Ground-state bootstrap of a Fermi–Pasta–Ulam–Tsingou chain with fixed ends

On the whole of ℝ³, with ħ = 1, H = ½(p_x² + p_y² + p_z²) + V and
  V = 0.1[x³ + (y − x)³ + (z − y)³ − z³] + 0.1[x⁴ + (y − x)⁴ + (z − y)⁴ + z⁴] + 3y².
Bound the ground energy E₀ on both sides.

Bounds, including derived ones, are rounded outwards (lower ones down, upper ones up). Widths and growth factors come from the printed numbers, and keep two significant digits.

Expanded, V = 0.2x⁴ − 0.4x³y + 0.6x²y² − 0.4xy³ + 0.2y⁴ − 0.4y³z + 0.6y²z² − 0.4yz³ + 0.2z⁴ + 0.3x²y − 0.3xy² + 0.3y²z − 0.3yz² + 3y². The ground state is invariant under (x, y, z) → (−z, −y, −x). The partial derivatives of V are
  V_x = 0.8x³ − 1.2x²y + 1.2xy² − 0.4y³ + 0.6xy − 0.3y²
  V_y = −0.4x³ + 1.2x²y − 1.2xy² + 0.8y³ − 1.2y²z + 1.2yz² − 0.4z³ + 0.3x² − 0.6xy + 0.6yz − 0.3z² + 6y
  V_z = −0.4y³ + 1.2y²z − 1.2yz² + 0.8z³ + 0.3y² − 0.6yz
Stationarity, ⟨[H, O]⟩ = 0, gives
  O = xp_x: ⟨p_x²⟩ = 0.8⟨x⁴⟩ − 1.2⟨x³y⟩ + 1.2⟨x²y²⟩ − 0.4⟨xy³⟩ + 0.6⟨x²y⟩ − 0.3⟨xy²⟩
  O = yp_y: ⟨p_y²⟩ = −0.4⟨x³y⟩ + 1.2⟨x²y²⟩ − 1.2⟨xy³⟩ + 0.8⟨y⁴⟩ − 1.2⟨y³z⟩ + 1.2⟨y²z²⟩ − 0.4⟨yz³⟩ + 0.3⟨x²y⟩ − 0.6⟨xy²⟩ + 0.6⟨y²z⟩ − 0.3⟨yz²⟩ + 6⟨y²⟩
  O = p_x: 0.8⟨x³⟩ − 1.2⟨x²y⟩ + 1.2⟨xy²⟩ − 0.4⟨y³⟩ + 0.6⟨xy⟩ − 0.3⟨y²⟩ = 0
  O = xp_y − yp_x: −0.4⟨x⁴⟩ + 0.4⟨x³y⟩ − 0.4⟨xy³⟩ − 1.2⟨xy²z⟩ + 1.2⟨xyz²⟩ − 0.4⟨xz³⟩ + 0.4⟨y⁴⟩ + 0.3⟨x³⟩ − 0.6⟨x²y⟩ − 0.6⟨xy²⟩ + 0.6⟨xyz⟩ − 0.3⟨xz²⟩ + 0.3⟨y³⟩ + 6⟨xy⟩ = 0
  O = yp_z − zp_y: 0.4⟨x³z⟩ − 1.2⟨x²yz⟩ + 1.2⟨xy²z⟩ − 0.4⟨y⁴⟩ + 0.4⟨y³z⟩ − 0.4⟨yz³⟩ + 0.4⟨z⁴⟩ − 0.3⟨x²z⟩ + 0.6⟨xyz⟩ + 0.3⟨y³⟩ − 0.6⟨y²z⟩ − 0.6⟨yz²⟩ + 0.3⟨z³⟩ − 6⟨yz⟩ = 0
So E₀ = ⟨ε⟩, with ε = 0.6x⁴ − 1.2x³y + 1.8x²y² − 1.2xy³ + 0.6y⁴ − 1.2y³z + 1.8y²z² − 1.2yz³ + 0.6z⁴ + 0.75x²y − 0.75xy² + 0.75y²z − 0.75yz² + 6y².

Every state has ⟨O†O⟩ ≥ 0, and the ground state also has ⟨O†[H, O]⟩ ≥ 0, as O cannot lower its energy. For O = ∂_x + W, with a polynomial W, these are ⟨P⟩ ≥ 0 and ⟨N⟩ ≥ 0, where
  P = xV_x + W² − W_x, N = ½V_xx − 2WV_x + 0.5|∇W|², and likewise in the other variables.

From below:
  O = ∂_x − 0.04 + 0.74x − 0.1y − 0.01z + 0.04x² − 0.01xy + 0.01yz − 0.01z²: P₁ = 0.8016x⁴ − 1.2008x³y + 1.2001x²y² + 0.0008x²yz − 0.0008x²z² − 0.4xy³ − 0.0002xy²z + 0.0002xyz² + 0.0001y²z² − 0.0002yz³ + 0.0001z⁴ + 0.0592x³ + 0.5772x²y − 0.0008x²z − 0.298xy² + 0.015xyz − 0.0148xz² − 0.002y²z + 0.0018yz² + 0.0002z³ + 0.5444x² − 0.1472xy − 0.0148xz + 0.01y² + 0.0012yz + 0.0009z² − 0.1392x + 0.018y + 0.0008z − 0.7384
  O = ∂_y − 0.1x + 2.5y − 0.1z + 0.1x² − 0.1xy + 0.1yz − 0.1z²: P₂ = 0.01x⁴ − 0.42x³y + 1.21x²y² + 0.02x²yz − 0.02x²z² − 1.2xy³ − 0.02xy²z + 0.02xyz² + 0.8y⁴ − 1.2y³z + 1.21y²z² − 0.42yz³ + 0.01z⁴ − 0.02x³ + 0.82x²y − 0.02x²z − 1.1xy² + 0.02xz² + 1.1y²z − 0.82yz² + 0.02z³ + 0.01x² − 0.5xy + 0.02xz + 12.25y² − 0.5yz + 0.01z² + 0.1x − 0.1z − 2.5
  O = ∂_z + 0.04 − 0.01x − 0.1y + 0.74z + 0.01x² − 0.01xy + 0.01yz − 0.04z²: P₃ = 0.0001x⁴ − 0.0002x³y + 0.0001x²y² + 0.0002x²yz − 0.0008x²z² − 0.0002xy²z + 0.0008xyz² − 0.4y³z + 1.2001y²z² − 1.2008yz³ + 0.8016z⁴ − 0.0002x³ − 0.0018x²y + 0.0148x²z + 0.002xy² − 0.015xyz + 0.0008xz² + 0.298y²z − 0.5772yz² − 0.0592z³ + 0.0009x² + 0.0012xy − 0.0148xz + 0.01y² − 0.1472yz + 0.5444z² − 0.0008x − 0.018y + 0.1392z − 0.7384
  ε − 0.5P₁ − 0.5P₂ − 0.5P₃ = 0.19415x⁴ − 0.3895x³y + 0.5949x²y² − 0.0105x²yz + 0.0108x²z² − 0.4xy³ + 0.0102xy²z − 0.0105xyz² + 0.2y⁴ − 0.4y³z + 0.5949y²z² − 0.3895yz³ + 0.19415z⁴ − 0.0195x³ + 0.0523x²y + 0.003x²z − 0.052xy² − 0.003xz² + 0.052y²z − 0.0523yz² + 0.0195z³ − 0.27765x² + 0.323xy + 0.0048xz − 0.135y² + 0.323yz − 0.27765z² + 0.02x − 0.02z + 1.9884
This equals 1.77 + vᵀGv, where the positive pivots of G's Gaussian elimination show that it is a sum of squares:
  v = (z², yz, y², xy, x², z, x, 1), G = [0.19415, −0.19475, 0.0355, −0.00525, 0.0054, 0.00975, −0.0015, −0.144; −0.19475, 0.5239, −0.2, 0.0051, −0.00525, −0.02615, 0.0265, 0.1615; 0.0355, −0.2, 0.2, −0.2, 0.0355, 0.026, −0.026, −0.0675; −0.00525, 0.0051, −0.2, 0.5239, −0.19475, −0.0265, 0.02615, 0.1615; 0.0054, −0.00525, 0.0355, −0.19475, 0.19415, 0.0015, −0.00975, −0.144; 0.00975, −0.02615, 0.026, −0.0265, 0.0015, 0.01035, 0.0024, −0.01; −0.0015, 0.0265, −0.026, 0.02615, −0.00975, 0.0024, 0.01035, 0.01; −0.144, 0.1615, −0.0675, 0.1615, −0.144, −0.01, 0.01, 0.2184], pivots ≈ 0.19, 0.33, 0.11, 0.17, 0.078, 0.0067, 0.0021, 0.0087
Hence E₀ ≥ 1.77.

From above:
  O = ∂_x + 1.6x − 0.1y: N₄ = −2.56x⁴ + 4x³y − 4.08x²y² + 1.52xy³ − 0.08y⁴ − 1.92x²y + 1.08xy² − 0.06y³ + 1.2x² − 1.2xy + 0.6y² + 0.3y + 1.285
  O = ∂_y − 0.1x + 3y − 0.1z: N₅ = −0.08x⁴ + 2.64x³y − 0.08x³z − 7.44x²y² + 0.24x²yz + 7.36xy³ − 0.48xy²z + 0.24xyz² − 0.08xz³ − 4.8y⁴ + 7.36y³z − 7.44y²z² + 2.64yz³ − 0.08z⁴ + 0.06x³ − 1.92x²y + 0.06x²z + 3.6xy² − 0.06xz² − 3.6y²z + 1.92yz² − 0.06z³ + 0.6x² − 34.8y² + 0.6z² − 0.3x + 0.3z + 7.51
  O = ∂_z − 0.1y + 1.6z: N₆ = −0.08y⁴ + 1.52y³z − 4.08y²z² + 4yz³ − 2.56z⁴ + 0.06y³ − 1.08y²z + 1.92yz² + 0.6y² − 1.2yz + 1.2z² − 0.3y + 1.285
  −ε − 0.34N₄ − 0.18N₅ − 0.34N₆ − 0.06V_x + 0.06V_z = 0.2848x⁴ − 0.6352x³y + 0.0144x³z + 0.9264x²y² − 0.0432x²yz − 0.6416xy³ + 0.0864xy²z − 0.0432xyz² + 0.0144xz³ + 0.3184y⁴ − 0.6416y³z + 0.9264y²z² − 0.6352yz³ + 0.2848z⁴ − 0.0588x³ + 0.3204x²y − 0.0108x²z − 0.3372xy² + 0.0108xz² + 0.3372y²z − 0.3204yz² + 0.0588z³ − 0.516x² + 0.372xy − 0.108y² + 0.372yz − 0.516z² + 0.054x − 0.054z − 2.2256
This is −2.75 plus a sum of squares, whose exact Gram matrix has size 10.
Hence E₀ ≤ 2.75.

Give weight 1 to x, y and z and weight 2 to each momentum. Both conditions, for all O up to a total weight, and stationarity, for products of two such O, form a semidefinite program in the moments. Its least and greatest ⟨H⟩ bound E₀, and its duals are checked exactly. The width between the bounds is relative to the zero-point energy, E₀ − min V ≈ 2.11.

constraints | free moments | lower | upper | width | seconds
⟨V⟩ with position moments only | 18 | −0.0001 | none | — | 0.03
weight 2, without ⟨O†[H, O]⟩ ≥ 0 | 16 | 1.83 | none | — | 0.03
weight 2 (13 operators) | 24 | 1.83 | 2.56 | 0.35 | 0.06
weight 3 (32 operators) | 68 | 2.1057 | 2.131 | 0.012 | 0.4
weight 4 (71 operators) | 135 | 2.1077074 | 2.10784 | 6.3×10⁻⁵ | 4
weight 5 (140 operators) | 274 | 2.10771601 | 2.10771634 | 1.6×10⁻⁷ | 53

Trial states give E₀ ≤ 2.135 (Hartree product) and E₀ ≤ 2.10771604 (24 oscillator states a variable). The bootstrap's upper bound passes the first at weight 3.

With constraints left out at weight 3, each bound's distance from the opposite end of the best interval, [2.10771601, 2.10771604], grows by the factor in brackets:

restriction | lower | upper
no O above weight 2 mixes variables | 2.044 (×32) | 2.208 (×4.3)
⟨O†O⟩ only without momenta | 1.14 (×480) | 2.44 (×14)
⟨O†[H, O]⟩ ≥ 0 only to weight 2, stationarity kept | 1.83 (×140) | 2.56 (×19)
⟨O†O⟩ only to weight 2 | 1.85 (×130) | 2.55 (×19)
no O of weight 3 acts on x or z | 1.84 (×130) | 2.56 (×19)

The same constraints bound other means. The further columns are uncertified.

mean of | certified at weight 3 | a loose optimum at weight 2, without ⟨O†[H, O]⟩ ≥ 0 | Hartree product state
x | [0.017, 0.042] | 0.025 | 0.046
x² | [0.462, 0.483] | 0.66 | 0.46
y² | [0.18932, 0.19020] | 0.20 | 0.18
xy | [0.0301, 0.0324] | 0.026 | 0 within 10⁻⁴
xz | [−0.002, 0.023] | 0.011 | −0.0021
x⁴ | [0.622, 0.642] | 0.44 | 0.57
p_x² | [0.539, 0.556] | 0.38 | 0.56

The covariance of x and y is in [0.0301, 0.0324], so they are correlated. O = x + 0.18y + z − 0.02x² − 0.03xy + 0.03yz + 0.02z² − 0.05x³ − 0.05z³ has zero mean, ⟨O[H, O]⟩ ≤ 0.891 and ⟨O²⟩ ≥ 0.8449, so E₁ − E₀ ≤ 1.055 (diagonalization gives 1.007). The variance of x is at least 0.46, so the dipole sum rule makes its polarizability at least 4 × 0.46² ≥ 0.846.